Is there a complete gap above band 2 of a rectangular lattice with plane group pg?

An atom in the infinite continuum has H = −∇² + V with

V = −1.5 cos x + sin x sin y + sin 2y.

The coordinates are the phases bᵢ·r of the cell's reciprocal basis, so ∇² = ∂x² + 0.75∂y², with energies in units of ħ²b₁²/2m. Reciprocal vectors G = (h, j) have integer entries, and |G|² = h² + 0.75j². Bound Δ = min E₃(k) − max E₂(k), over the whole Brillouin zone of the primitive cell.

Bounds are rounded outwards (lower ones down, upper ones up), and squared distances are rounded up. Percentages and bounds on Δ come from the printed numbers, unless marked “before rounding” or “by slope”.

Term by term V ≥ −(1.5×1 + 1×1 + 1×1) = −3.5, and subdividing the cell proves V ≥ v = −2.67. Treated as separate oscillators (uncertified), the wells give Δ ≈ 1.8.

well at (in units of π) | per primitive cell | V | curvatures κ | quanta √(2κ) | lowest level
(0.15, 1.73) | 2 | −2.67 | 1.53, 3.37 | 1.75, 2.60 | −0.50

Symmetry and time reversal leave 1/4 of the zone, a quadrilateral with corners Γ = (0, 0), Y = (0, 1/2), X = (1/2, 0) and S = (1/2, 1/2), where |k|² ≤ 7/16. Plane waves up to a cutoff give upper bounds. On the rest H(k) ≥ d(G) = (|G| − |k|max)² − 2.67. If every d exceeds 0.7, subtracting Σ V|G⟩⟨G|V/(d − 0.7) over them (Schur) gives a lower matrix, whose levels below 0.7 are lower bounds at every k. Where a coarse search puts the edges, the two matrices give:

G² up to | waves | least d | E₂ at X | E₃ at X
3 | 11 | (√4 − 0.661)² − 2.67 ≈ −0.9 | ≤ −0.425, no lower bound | ≤ 0.466, no lower bound
6.75 | 23 | (√7 − 0.661)² − 2.67 ≈ 1.3 | [−0.889, −0.567] | [0.130, 0.297]
13 | 51 | (√15.75 − 0.661)² − 2.67 ≈ 8.3 | [−0.60452, −0.60409] | [0.27121, 0.27152]
27 | 95 | (√27.75 − 0.661)² − 2.67 ≈ 18.6 | [−0.604328, −0.604327] | [0.271326, 0.271327]

With 95 waves, the symmetry points and corners show that Δ ≤ 0.272 + 0.605 = 0.877:

k | levels for V = 0 | lower bands, roughly | E₂ | E₃
Γ | 0, 3/4 (×2) | −0.95 | [−0.612, −0.611] | [0.313, 0.314]
Y | 3/16 (×2), 19/16 (×4) | −0.82 | [−0.816, −0.815] | [0.631, 0.632]
X | 1/4 (×2), 1 (×4) | −0.94 | [−0.605, −0.604] | [0.271, 0.272]
S | 7/16 (×4) | −0.81 | [−0.806, −0.805] | [0.506, 0.507]

In between, use that H(k) − |k|² is affine in k. Cut the domain into six cells and freeze the two lowest states of each centre. Their top Ritz value is at least E₂ and convex in k, so the corners prove E₂ ≤ −0.522:

corners | top Ritz value there
Γ, (0, 1/4), (1/4, 1/4) | −0.553, −0.667, −0.642
Γ, X, (1/4, 1/4) | −0.533, −0.522, −0.632
(0, 1/4), Y, (1/4, 1/4) | −0.670, −0.788, −0.646
(1/4, 1/4), Y, S | −0.658, −0.745, −0.729
(1/4, 1/4), X, (1/2, 1/4) | −0.638, −0.546, −0.657
(1/4, 1/4), (1/2, 1/4), S | −0.643, −0.661, −0.775

For E₃, cut the domain afresh, and in each cell add to the lower matrix a large multiple of the projector on the centre's two lowest states. That has rank two, so the least eigenvalue μ is still at most E₃. For any point c, μ − |k − c|² is concave in k, so its least value at the corners bounds the whole cell. With rounded entries this gives E₃ ≥ 0.234:

corners | μ there | c | squared distance to c | least difference
Γ, Y, (1/4, 1/4) | 0.234, 0.596, 0.374 | Γ | 0, 0.188, 0.110 | 0.234
Γ, (1/4, 0), (1/4, 1/4) | 0.295, 0.281, 0.358 | (0.15, 0) | 0.023, 0.010, 0.057 | 0.271
(1/4, 0), X, (1/4, 1/4) | 0.281, 0.249, 0.356 | (0.44, 0) | 0.037, 0.004, 0.083 | 0.244
(1/4, 1/4), Y, S | 0.376, 0.573, 0.439 | (0.3, 0.3) | 0.005, 0.120, 0.070 | 0.369
(1/4, 1/4), X, (1/2, 1/4) | 0.365, 0.236, 0.342 | X | 0.110, 0, 0.047 | 0.236
(1/4, 1/4), (1/2, 1/4), S | 0.368, 0.343, 0.487 | (0.42, 0.25) | 0.029, 0.007, 0.054 | 0.336

Conversely, E₂ ≥ −0.604328 at X and E₃ ≤ 0.271327 there too, so Δ ≤ 0.875655. The slack is the distance to that, as a share of its size. Now bisect the worst cell repeatedly, each half keeping its parent's bound if that is better. Here the corner values and distances aren't rounded. For comparison, the last column uses only that √(E + 2.67) has slope at most 1 in k, with at least as many cells.

cells | max E₂ ≤ | min E₃ ≥ | Δ ≥ | slack | time | Δ ≥, by slope
2 + 2 | −0.439 | 0.156 | 0.595 | 32% | 24 ms | −1.327
6 + 6 | −0.522 | 0.234 | 0.756 | 14% | 94 ms | −0.381
24 + 24 | −0.5967 | 0.2712 | 0.8679 | 0.89% | 0.4 s | 0.270
100 + 24 | −0.60431 | 0.27123 | 0.87554 | 0.013% | 0.8 s | 0.631

So 0.87554 ≤ Δ ≤ 0.875655, and the gap is complete. Before rounding, the cutoff's uncertainty in the two levels behind the upper bound makes up under 1% of this interval. Discarding the cells whose bounds rule them out puts the maximum within 0.08 of X and the minimum within 0.021 of X, up to symmetry. The oscillator estimate is about 2.1 times the gap.

The same proof at other depths gives:

V scaled by | max E₂ | min E₃ | Δ
0.25 | [0.540, 0.545] | [0.501, 0.502] | [−0.044, −0.038]
0.5 | [0.216, 0.217] | [0.519, 0.521] | [0.302, 0.305]
0.75 | [−0.176, −0.175] | [0.433, 0.434] | [0.608, 0.610]
1 | [−0.604328, −0.60431] | [0.27123, 0.271327] | [0.87554, 0.875655]

The gap opens between 0.25 and 0.5 times this depth.